A ladder of bounds on the lowest ¹Σ⁺, ³Σ⁺ and ³Π levels of BeHeH⁵⁺ (line with spacings R and 2R, R = 1 bohr)

Two electrons move in the continuum around fixed nuclei: He, H and Be lie on a line in that order, with spacings R and 2R, where R = 1. In atomic units Ĥ = h₁ + h₂ + 1/r₁₂, with h = −∇²/2 − 2/r_He − 1/r_H − 4/r_Be. Energies omit the nuclear repulsion, 2/1 + 4/2 + 8/3 ≈ 6.667. The point group is C∞v, of whose rotations about the z axis only multiples of 45° are used to sort the states. In each of the sectors ¹Σ⁺ (totally symmetric), ³Σ⁺ and ³Π (transforming like x), the levels are E₀ ≤ E₁ ≤ …, with each multiplet counted once. Enclose E₀.

Bounds are rounded outwards (lower ones and ρ down, upper ones up). Percentage gaps come from the printed numbers.

The simplest bound unites the centres. With the hydrogen-like g_A = −∇²/2 − 7/r_A, h = (2/7)g_He + (1/7)g_H + (4/7)g_Be, so dropping the repulsion and filling each g's shells gives at least −49 for singlets (1s²) and −30.625 for triplets (1s 2s). The states of h below −1.63 are counted by the eigenvalues above 1 of its Birman–Schwinger kernel. Expanding that in 1518 Sturmians, with a bound on the rest, shows that eigenvalue number 18 is at most 0.977, so there are only 17: 7×σ + 4×π + δ. Gaussian orbitals |i⟩ approximate those, and 5×σ + 2×π more allow for correlation. Bounds on their residuals prove h ≥ Σ eᵢ|i⟩⟨i| − 1.63(1 − P), where P projects on all 26. These are the main ones used below, with their radius about the centre of charge, their mean inverse distance from each kind of centre (which shows where they sit) and their e:

orbital | √⟨r²⟩ | ⟨1/r_He⟩ | ⟨1/r_H⟩ | ⟨1/r_Be⟩ | e
1σ | 1.21 | 0.33 | 0.50 | 4.00 | −9.176
2σ | 1.67 | 1.73 | 1.31 | 0.42 | −4.541
3σ | 1.39 | 0.88 | 0.87 | 0.84 | −3.588
1π | 1.62 | 0.36 | 0.52 | 0.99 | −3.148
4σ | 2.2 | 0.27 | 0.37 | 1.04 | −2.900
5σ | 1.8 | 0.84 | 1.04 | 0.70 | −2.442
2π | 2.0 | 0.64 | 0.69 | 0.49 | −2.405
3π | 2.7 | 0.46 | 0.47 | 0.47 | −1.709
4π | 3.0 | 0.34 | 0.37 | 0.48 | −1.679

¹Σ⁺ has 12·13/2 (σ⊗σ) + 6·7/2 (π⊗π) + 1·2/2 (δ⊗δ) = 100 configurations. ³Σ⁺ has 12·11/2 (σ⊗σ) + 6·5/2 (π⊗π) = 81 configurations. ³Π has 12·6 (σ⊗π) + 6·1 (π⊗δ) = 78 configurations. Without repulsion a configuration has its bare energy, the sum of its e. A state with an electron outside P is only known to lie above −9.176 − 1.63 = −10.806, a ceiling on every bound from these orbitals. Bazley's projection restores part of the repulsion: by Cauchy–Schwarz, 1/r₁₂ is at least the operator that is (Q r₁₂ Q)⁻¹ on a set Q of configurations and 0 elsewhere, so that replacement lowers every level.

Alone in Q, a configuration is lifted by 1/⟨r₁₂⟩, which is less than its true ⟨1/r₁₂⟩, while the others stay at their bare energies. The lowest few are:

sector | configuration | bare | ⟨r₁₂⟩ | bare + 1/⟨r₁₂⟩ | ⟨1/r₁₂⟩
¹Σ⁺ | (1σ)² | −9.176 − 9.176 = −18.352 | 0.5470 | −16.52 | 2.50
¹Σ⁺ | 1σ 2σ | −9.176 − 4.541 = −13.717 | 2.645 | −13.34 | 0.418
¹Σ⁺ | 1σ 3σ | −9.176 − 3.588 = −12.764 | 1.756 | −12.19 | 0.838
¹Σ⁺ | 1σ 4σ | −9.176 − 2.900 = −12.076 | 1.384 | −11.35 | 1.01
³Σ⁺ | 1σ 2σ | −9.176 − 4.541 = −13.717 | 2.648 | −13.34 | 0.411
³Σ⁺ | 1σ 3σ | −9.176 − 3.588 = −12.764 | 1.794 | −12.21 | 0.724
³Σ⁺ | 1σ 4σ | −9.176 − 2.900 = −12.076 | 1.426 | −11.37 | 0.839
³Σ⁺ | 1σ 5σ | −9.176 − 2.442 = −11.618 | 2.209 | −11.17 | 0.620
³Π | 1σ 1π | −9.176 − 3.148 = −12.324 | 1.367 | −11.59 | 0.892
³Π | 1σ 2π | −9.176 − 2.405 = −11.581 | 2.560 | −11.19 | 0.474
³Π | 1σ 3π | −9.176 − 1.709 = −10.885 | 2.719 | −10.52 | 0.465
³Π | 1σ 4π | −9.176 − 1.679 = −10.855 | 2.812 | −10.50 | 0.452

With Q made of all configurations of the lowest orbitals (9.2 s in all), each sector's first two levels are bounded as follows:

orbitals | size of Q in ¹Σ⁺ | E₀ ≥ | E₁ ≥ | size of Q in ³Σ⁺ | E₀ ≥ | E₁ ≥ | size of Q in ³Π | E₀ ≥ | E₁ ≥
1 | 1 | −16.524 | −13.717 | 0 | −13.717 | −12.764 | 0 | −12.324 | −11.581
2 | 3 | −16.523 | −13.339 | 1 | −13.340 | −12.764 | 0 | −12.324 | −11.581
3 | 6 | −16.506 | −13.326 | 3 | −13.328 | −12.162 | 0 | −12.324 | −11.581
5 | 7 | −16.502 | −13.326 | 3 | −13.328 | −12.162 | 3 | −11.592 | −11.581
7 | 16 | −16.463 | −13.324 | 10 | −13.325 | −12.135 | 5 | −11.588 | −11.581
12 | 25 | −16.455 | −13.323 | 16 | −13.324 | −12.127 | 14 | −11.586 | −11.150
17 | 39 | −16.451 | −13.323 | 27 | −13.324 | −12.122 | 32 | −11.571 | −11.138
21 | 61 | −16.409 | −13.321 | 46 | −13.323 | −12.115 | 50 | −11.568 | −11.127
26 | 100 | −16.234 | −13.320 | 81 | −13.322 | −12.098 | 78 | −11.542 | −11.114

For a normalized ψ of K symmetrized correlated Gaussians, λ = ⟨Ĥ⟩ is an upper bound and r = (Ĥ − λ)ψ is the residual. If λ < ρ ≤ E₁, then (Ĥ − E₀)(Ĥ − ρ) ≥ 0, which gives Temple's E₀ ≥ λ − ‖r‖²/(ρ − λ). Even with half its kinetic energy, h is certified to stay above −19.7. So with T the electrons' kinetic energy and any s > 0, Ĥ + c ≥ (T + s)/2 for c = 39.4 + s/2. Dividing the product by Ĥ + c discounts the residual's short wavelengths, and gives the weighted bound E₀ ≥ λ − μ(ρ + c)/(ρ − λ) for a certified μ ≥ 2⟨r|(T + s)⁻¹|r⟩. Both norms are rounded up far enough to cover the rounding of λ.

¹Σ⁺ has ρ = −13.32, s = 10 and c = 44.4:

K | λ | ‖r‖² | μ | Temple's bound | weighted bound | seconds
2 | −15.656 | 119 | 0.710 | −66.6 | −25.103 | 0.06
4 | −15.905 | 83.2 | 0.199 | −48.1 | −18.298 | 0.2
8 | −15.985 | 39.5 | 0.0235 | −30.9 | −16.260 | 0.2
16 | −15.9943 | 17.4 | 0.00261 | −22.51 | −16.0247 | 0.5
32 | −15.99533 | 5.58 | 0.000224 | −18.09 | −15.99794 | 0.9
64 | −15.995414 | 2.02 | 1.45×10⁻⁵ | −16.751 | −15.995583 | 1.9
128 | −15.9954196 | 1.27 | 1.12×10⁻⁶ | −16.471 | −15.9954327 | 6.5

In the last row ρ − λ = 2.6754196, so the weighted bound subtracts 1.12×10⁻⁶·31.08/2.6754196 ≤ 0.0000131.

³Σ⁺ has ρ = −12.098, s = 10 and c = 44.4:

K | λ | ‖r‖² | μ | Temple's bound | weighted bound | seconds
4 | −13.126 | 56.4 | 0.256 | −68.0 | −21.171 | 0.05
8 | −13.245 | 45.2 | 0.116 | −52.7 | −16.512 | 0.1
16 | −13.295 | 22.4 | 0.0228 | −32.1 | −13.911 | 0.3
32 | −13.3048 | 8.87 | 0.00291 | −20.66 | −13.3827 | 0.5
64 | −13.30608 | 3.88 | 0.000272 | −16.52 | −13.31336 | 1.6
128 | −13.306196 | 1.38 | 1.98×10⁻⁵ | −14.45 | −13.306726 | 5.8
256 | −13.3062030 | 0.851 | 2.89×10⁻⁶ | −14.011 | −13.3062803 | 22

In the last row ρ − λ = 1.2082030, so the weighted bound subtracts 2.89×10⁻⁶·32.302/1.2082030 ≤ 0.0000773.

³Π has ρ = −11.114, s = 10 and c = 44.4 (its Gaussians also reach ³Φ, which Bazley's bound puts above −10.806):

K | λ | ‖r‖² | μ | Temple's bound | weighted bound | seconds
4 | −11.394 | 52.3 | 0.160 | −198.2 | −30.415 | 0.08
8 | −11.480 | 35.3 | 0.0629 | −108.0 | −17.201 | 0.2
16 | −11.513 | 18.8 | 0.0132 | −58.7 | −12.615 | 0.4
32 | −11.519 | 8.33 | 0.00195 | −32.1 | −11.680 | 1
64 | −11.5199 | 2.82 | 0.000321 | −18.47 | −11.5463 | 3.0
128 | −11.52008 | 2.47 | 5.38×10⁻⁵ | −17.61 | −11.52449 | 9.5
256 | −11.52009 | 1.44 | 1.63×10⁻⁵ | −15.07 | −11.52143 | 33

In the last row ρ − λ = 0.40609, so the weighted bound subtracts 1.63×10⁻⁵·33.286/0.40609 ≤ 0.00134.

Here are the lower bounds together. In brackets is each one's gap to the best upper bound, relative to the ionization energy (the ion's ground energy, from a separate trial function, less this level's upper bound: −9.169 + 15.995 = 6.826 for ¹Σ⁺, −9.169 + 13.306 = 4.137 for ³Σ⁺, −9.169 + 11.520 = 2.351 for ³Π).

method | ¹Σ⁺ | ³Σ⁺ | ³Π
united centres | −49 (484%) | −30.625 (419%) | −30.625 (813%)
bare | −18.352 (35%) | −13.717 (9.9%) | −12.324 (34%)
Bazley, one configuration | −16.524 (7.7%) | −13.340 (0.82%) | −11.593 (3.1%)
Bazley, 26 orbitals | −16.234 (3.5%) | −13.322 (0.38%) | −11.542 (0.93%)
Temple | −16.471 (7.0%) | −14.011 (17%) | −15.07 (151%)
weighted | −15.9954327 (0.00019%) | −13.3062803 (0.0019%) | −11.52143 (0.057%)
E₀ ∈ | [−15.9954327, −15.9954196] | [−13.3062803, −13.3062030] | [−11.52143, −11.52009]

³Σ⁺ − ¹Σ⁺ is in [2.6891393, 2.6892297], and the first row whose bound on ³Σ⁺ proves that order is "bare". ³Π − ¹Σ⁺ is in [4.4739896, 4.4753427], and the first row whose bound on ³Π proves that order is "bare". Adding at least 6.666 for the centres puts ¹Σ⁺ above −9.330, at least 4.267 above separated ground-state Be²⁺ + He²⁺ + H⁺ (at most −(4 − 5/16)² ≤ −13.597, by a screened 1s² trial function). Adding at least 6.666 for the centres puts ³Σ⁺ above −6.641, at least 3.359 above separated ground-state Be³⁺ + He⁺ + H⁺ (−8 − 2 = −10). The lowest triplet is ³Σ⁺, as the same methods give ³Π ≥ −11.52143 and at least −10.806 in every other sector. The last trial functions have these means, which are not bounds (Σ runs over the electrons, and equivalent centres are averaged):

state | kinetic energy | r₁₂ | 1/r₁₂ | Σ1/r_He | Σ1/r_H | Σ1/r_Be
¹Σ⁺ | 13.634 | 0.620 | 2.188 | 0.670 | 1.007 | 7.367
³Σ⁺ | 9.986 | 2.76 | 0.385 | 2.184 | 1.766 | 4.386
³Π | 9.220 | 1.81 | 0.685 | 0.761 | 1.075 | 4.707